The third heavy-hole miniband of a GaAs/AlGaAs superlattice with six layers in 13.2 nm

At zero in-plane momentum, a heavy hole's envelope u(z) has H = −(d/dz) p (d/dz) + V, with p = (38.1/m) meV nm² for a relative mass m. These model layers repeat without end:

layer | material | d (nm) | V (meV) | m
1 | Al0.4Ga0.6As | 1 | 200 | 0.39
2 | GaAs | 3 | 0 | 0.35
3 | Al0.3Ga0.7As | 1.5 | 150 | 0.38
4 | GaAs | 3.5 | 0 | 0.35
5 | Al0.3Ga0.7As | 1.2 | 150 | 0.38
6 | Al0.1Ga0.9As | 3 | 50 | 0.36

Enclose miniband 3 for all Bloch vectors, in meV.

All bounds are rounded outwards (lower ones down, upper ones up). Widths, gaps and percentages come from the printed bounds.

A free (Neumann) cut lets u jump, so it can only lower the levels. A hard (Dirichlet) one forces u = 0, and can only raise them. Neither leaves any dependence on the Bloch vector. Cutting all six interfaces leaves boxes with levels V + p(jπ/d)², from j = 0 if free and j = 1 if hard. Here p ≈ 97.69, 108.857, 100.26, 108.857, 100.26, 105.83 and pπ²/d² ≈ 964.2, 119.4, 439.8, 87.70, 687.2, 116.1. Rounded outwards, the free levels start 0, 0, 50, 87 and the hard ones 88, 120, 167, 351.

Cutting through the middles of layers 1, 3 and 5 leaves three wells.

between layers | lowest free levels ≥ | lowest hard levels ≤
1 and 3 | 35.5, 141.1 | 63.2, 251.8
3 and 5 | 28.3, 112.8 | 48.7, 193.9
5 and 1 | 75.9, 168.5 | 113.8, 304.8

Sorted, these put miniband 3 in [75.9, 113.8] and miniband 4 above 112.8, which doesn't separate them.

Each level is certified by a count. A layer's solution with end values u and w gives ⟨H − E⟩ = a(u² + w²) − 2buw, where q = √(|E − V|/p), a = pq cot qd and b = pq/sin qd (hyperbolic if E < V). Adding these forms gives an exact Schur complement, a cyclic matrix in which neighbouring interfaces couple by −b (the last by +b if u is antiperiodic). So the levels below E number Σ ⌊qd/π⌋, over layers with E > V, plus that matrix's negative pivots (Wittrick–Williams).

By Floquet theory the bottom of miniband 3 is the third periodic level. At E = 89.7, with p and q unrounded in the later columns:

layer | E − V | q | qd | a | b
1 | −110.3 | 1.0626 | 1.063 | 131.959 | 81.472
2 | 89.7 | 0.9078 | 2.723 | −222.269 | 243.245
3 | −60.3 | 0.7755 | 1.163 | 94.581 | 53.849
4 | 89.7 | 0.9078 | 3.177 | 2778.970 | −2780.727
5 | −60.3 | 0.7755 | 0.931 | 106.386 | 72.609
6 | 39.7 | 0.6125 | 1.837 | −17.703 | 67.194

From the interface before layer 1, the diagonal is 114.256, −90.310, −127.688, 2873.551, 2885.356, 88.683 and the corner entry −67.194. These rounded entries have pivots 114, −148, 271, 2863, 184, 0.019, of the same signs as the exact ones, so the count is 1 + 1 = 2 and the bottom is above 89.7.

The top of miniband 3 is the third antiperiodic level. At E = 93.6:

layer | E − V | q | qd | a | b
1 | −106.4 | 1.0436 | 1.044 | 130.82 | 81.98
2 | 93.6 | 0.9273 | 2.782 | −268.37 | 286.72
3 | −56.4 | 0.7500 | 1.125 | 92.92 | 54.58
4 | 93.6 | 0.9273 | 3.245 | 968.24 | −973.49
5 | −56.4 | 0.7500 | 0.900 | 104.98 | 73.25
6 | 43.6 | 0.6418 | 1.926 | −25.16 | 72.44

From the interface before layer 1, the diagonal is 105.66, −137.55, −175.45, 1061.16, 1073.22, 79.82 and the corner entry 72.44. These rounded entries have pivots 106, −201, 233, 1048, 169, −0.41, of the same signs as the exact ones, so the count is 1 + 2 = 3 and the top is below 93.6.

Bisecting on the same count gives the levels for each choice of cut:

cut at | bottom ≥ | top ≤ | excess over the last row's width | time
every interface | 50 | 167 | 2939% | –
every barrier | 75.9 | 113.8 | 884% | 0.5 s
middle of layer 1 only | 83.3 | 98.1 | 284% | 91 ms on average
middle of layer 2 only | 49.2 | 129.9 | 1996% | –
middle of layer 3 only | 89.60 | 93.55 | 2.6% | –
middle of layer 4 only | 50.8 | 130.7 | 1975% | –
middle of layer 5 only | 82.8 | 102.2 | 404% | –
middle of layer 6 only | 87.6 | 129.6 | 991% | –
no cut | 89.70 | 93.55 | – | 74 ms

The free cut in layer 5 loses about 6.9 at the bottom. Adding γu² just after it and subtracting γu² just before it changes nothing in the uncut crystal, but makes the bound 87.54 at γ = 32, 89.70 at γ = 64 and 67.02 at γ = 130 meV nm. These γ are chosen from the uncut crystal's edge state, as about half, once and twice its p(du/dz)/u ≈ 63.5 there.

With no cut, the bottom is also at most 89.71 and the top at least 93.54, so the width lies in [3.83, 3.85]. Miniband 2 ends in [49.07, 49.08], so the gap below lies in [40.62, 40.64]. Miniband 4 starts in [131.83, 131.84], so the gap above lies in [38.28, 38.30].